Nine quantum particles joined as the complete multipartite graph K(2, 3, 4): bounds from springs

Nine distinguishable particles of mass 1 move in the three-dimensional continuum at zero total momentum. They are bonded along 13, 14, 15, 16, 17, 18, 19, 23, 24, 25, 26, 27, 28, 29, 36, 37, 38, 39, 46, 47, 48, 49, 56, 57, 58, 59, and H = Σpᵢ²/2mᵢ + Σ_bonds v(r), with ħ = 1. Bound the ground-state energy E for v = ln r and v = r^(3/2).

Bounds are rounded outwards (lower ones down, upper ones up), and the constants in their formulas in the safe direction. Percentages come from the printed numbers.

If the kinetic energy is at least Σap², with each p conjugate to its bond, then E is at least the sum of the lowest levels e(a) of ap² + v. The naive split divides each particle's 1/2m equally among its bonds. Any springs kr²/2 on the bonds give a split that wastes nothing: if their ground state has ⟨r²⟩ = (3/2)D on a bond, then a = kD²/2 and p = Σₗ⟨rₗ·r⟩pₗ/⟨r²⟩ (optimized Hall–Post). In the tables D, a and e are rounded down in turn, and sums count each bond of a row. For k = 1 the normal modes' z = ω² solve (z − 5)³(z − 6)²(z − 7)(z − 9)² = 0, and are 5, 5, 5, 6, 6, 7, 9, 9, so Σω = ΣD ≈ 20.25.
bonds | naive a | D | a
13, 14, 15, 23, 24, 25 | 1/14 + 1/12 = 13/84 | 0.7389255 | 0.2730054
16, 17, 18, 19, 26, 27, 28, 29 | 1/14 + 1/10 = 6/35 | 0.7743924 | 0.2998417
36, 37, 38, 39, 46, 47, 48, 49, 56, 57, 58, 59 | 1/12 + 1/10 = 11/60 | 0.8020201 | 0.3216181

For v = ln r, scaling gives e(a) ≥ 1.04433 + (ln a)/2. The best springs obey k ∝ 1/D, solved by iteration (0.1 s) and rounded.
bond | naive e | e at k = 1 | tuned k | D | a | e
13 (×6) | 0.111 | 0.39519 | 1 | 0.75442 | 0.28457 | 0.41594
16 (×8) | 0.162 | 0.44207 | 0.95 | 0.79595 | 0.30092 | 0.44387
36 (×12) | 0.196 | 0.47713 | 0.91 | 0.83143 | 0.31453 | 0.46599
Summing over bonds gives E ≥ 4.314 (naive), 11.63326 (k = 1) and 11.63848 (tuned k). Parabolas α + 0.778 kr²/2 that touch v lie above it, so envelope theory gives Σα + (3/2)Σω ≤ −8.965 + 29.483 × √0.778, and E ≤ 17.041. A Gaussian with variances sD has ⟨H⟩ ≤ 7.3707/s + 13 ln s + 6.6195, so E ≤ 12.243 at s = 0.567. Write it as exp(−ρ²/4s). Any function of this hyperradius ρ sees at most −1.2285∇² + 26 ln ρ − 34.146 in 24 dimensions, the operator that reproduces those terms, so E ≤ 12.153.
Thus 11.63848 ≤ E ≤ 12.153. Relative to ⟨T⟩ = 13, the three splits fall short by 60%, 4.0% and 4.0%, and the envelope misses by 38%. Tuning the springs closes 1% of the gap left at k = 1.

For v = r^(3/2), scaling gives e(a) ≥ 2.70809 a^(3/7). The best springs obey k ∝ 1/D^(1/4), solved by iteration (0.09 s) and rounded.
bond | naive e | e at k = 1 | tuned k | D | a | e
13 (×6) | 1.217 | 1.552466 | 1 | 0.7421699 | 0.2754080 | 1.558307
16 (×8) | 1.271 | 1.616121 | 0.99 | 0.7787720 | 0.3002104 | 1.616972
36 (×12) | 1.308 | 1.665418 | 0.98 | 0.8081943 | 0.3200572 | 1.661949
Summing over bonds gives E ≥ 33.166 (naive), 42.228780 (k = 1) and 42.229006 (tuned k). Parabolas α + 1.54 kr²/2 that touch v lie above it, so envelope theory gives Σα + (3/2)Σω ≤ 6.237 + 30.188 × √1.54, and E ≤ 43.700. A Gaussian with variances sD has ⟨H⟩ ≤ 7.54698/s + 46.5677 s^(3/4), so E ≤ 42.264 at s = 0.417. Functions of its hyperradius see at most −1.25783∇² + 4.32808 ρ^(3/2) in 24 dimensions, so E ≤ 42.258.
Thus 42.229006 ≤ E ≤ 42.258. Relative to the best upper bound, the three splits fall short by 22%, 0.069% and 0.069%, and the envelope misses by 3.4%. Tuning the springs closes under 1% of the gap left at k = 1.